He⁺ in a hard sphere with a rhombic field

In atomic units and without spin, H = ½p² − 2/r + 0.9(x² − y²) in the continuum ball r < 2, with ψ = 0 at its wall. Enclose E, the lowest level with L_z ≡ 0 mod 2, odd parity in y and odd parity in z. Levels are counted within that sector.

Bounds are rounded outwards (lower ones and floors down, upper ones up). Gaps come from the printed numbers.

Split off U = 0.9(x² − y²), which is at least −3.6 in the ball. The rest separates, and local energies bound its first levels:
level | orbital (m) | at least | with U = −3.6
1 | 4f (2) | 4.572 | 0.972
2 | 6h (2) | 9.547 | 5.947
3 | 6h (4) | 9.547 | 5.947
4 | 5f (2) | 11.689 | 8.089
5 | 8k (2) | 15.665 | 12.065

Try f = r³(2 − r)Y(3, 2), where Y(ℓ, m) are normalized spherical harmonics with Condon–Shortley signs, taken real and going as sin mφ.
  (x² − y²)Y(3, 2) = r²[(2√33/33)Y(5, 4)], and ⟨r²⟩ = 30/13.
With ⟨½p²⟩ = 55/8 and ⟨1/r⟩ = 11/16, E ≤ 6.875 − 1.375 ≤ 5.500, and the variance is 25.32. Temple's bound E ≥ ⟨H⟩ − variance/(ρ − ⟨H⟩) needs a floor ρ under level 2 but above ⟨H⟩, and 5.947 is one.

To raise it, replace U by sU − 3.6(1 − s), so that every level rises with s. A floor ρ for one level then stays valid at larger s. There, each negative root of (H − ρ)v = μ(H − ρ)²v in a basis gives a floor ρ + 1/μ for one of the levels below (Lehmann). With 168 polynomials, and each s chosen beforehand from their Ritz values:
s | floor used | new floors, from level 1 | seconds, given the matrices
1 | 12.065 for level 5 | 4.493, 9.137, 9.829, 11.707 | 0.01
With ρ = 9.137 as the floor for level 2, the single function f gives E ≥ 5.5000 − 25.32/3.637 ≥ −1.5. Four orthogonal functions, each normalized, do better:
function | row of H | row of H² | coefficient
r³(2 − r)Y(3, 2) | 5.5000, 3.1225, 0.7548, 0 | 55.5697, 126.2373, 14.6236, 8.0353 | 100
r³(2 − r)(r − 3/2)Y(3, 2) | 3.1225, 15.1667, 0.3928, 0.5949 | 126.2373, 492.0320, 17.8720, 33.3241 | −25
r⁵(2 − r)Y(5, 4) | 0.7548, 0.3928, 11.8750, 6.3547 | 14.6236, 17.8720, 251.6452, 503.4133 | −10
r⁵(2 − r)(r − 13/8)Y(5, 4) | 0, 0.5949, 6.3547, 27.4071 | 8.0353, 33.3241, 503.4133, 1730.0345 | 3
That mixture has ⟨H⟩ ≈ 48517.1344/10734 ≈ 4.5199, ⟨H²⟩ ≈ 222071.8975/10734 ≈ 20.6886 and variance 0.259, so 4.463 ≤ E ≤ 4.520.

Lehmann's lower bound is Temple's for the best mixture. Here it and Ritz's upper bound use polynomials in r, x, y and z that vanish at the wall, and Δ ≈ 4.64 is the distance to level 2.
degree | functions | Lehmann from 5.947 | Lehmann from 9.137 | Ritz | gap/Δ | seconds, given the matrices
4 | 1 | −52 | −1.5 | 5.6 | 1.5 | 0.004
5 | 2 | 4.11 | 4.45 | 4.58 | 0.028 | 0.003
6 | 5 | 4.28 | 4.479 | 4.524 | 0.0097 | 0.005
7 | 8 | 4.472 | 4.4911 | 4.4945 | 7.3e-4 | 0.005
8 | 14 | 4.4874 | 4.49265 | 4.49339 | 1.6e-4 | 0.006
10 | 30 | 4.492968 | 4.4930065 | 4.4930130 | 1.4e-6 | 0.005
12 | 55 | 4.49301102 | 4.493011121 | 4.493011163 | 9.1e-9 | 0.006

The best function has ⟨x² − y²⟩ ≈ −0.177 (f has 0), and its largest weights are 0.9841 on Y(3, 2), 0.0157 on Y(5, 4), 8.5e-5 on Y(7, 6), 8.0e-5 on Y(5, 2) and 6.4e-7 on Y(7, 2) (uncertified).

Scaling the applied field:
factor | steps in s | level 2's floor before | after | lower | upper
0.1 | 0 | 9.187 | 9.187 | 4.57146 | 4.57147
0.3 | 1 | 8.467 | 9.436 | 4.56515 | 4.56516
0.7 | 2 | 7.027 | 8.939 | 4.53352 | 4.53353
1 | 1 | 5.947 | 9.137 | 4.49301 | 4.49302
1.3 | 2 | 4.867 | 8.995 | 4.43788 | 4.43789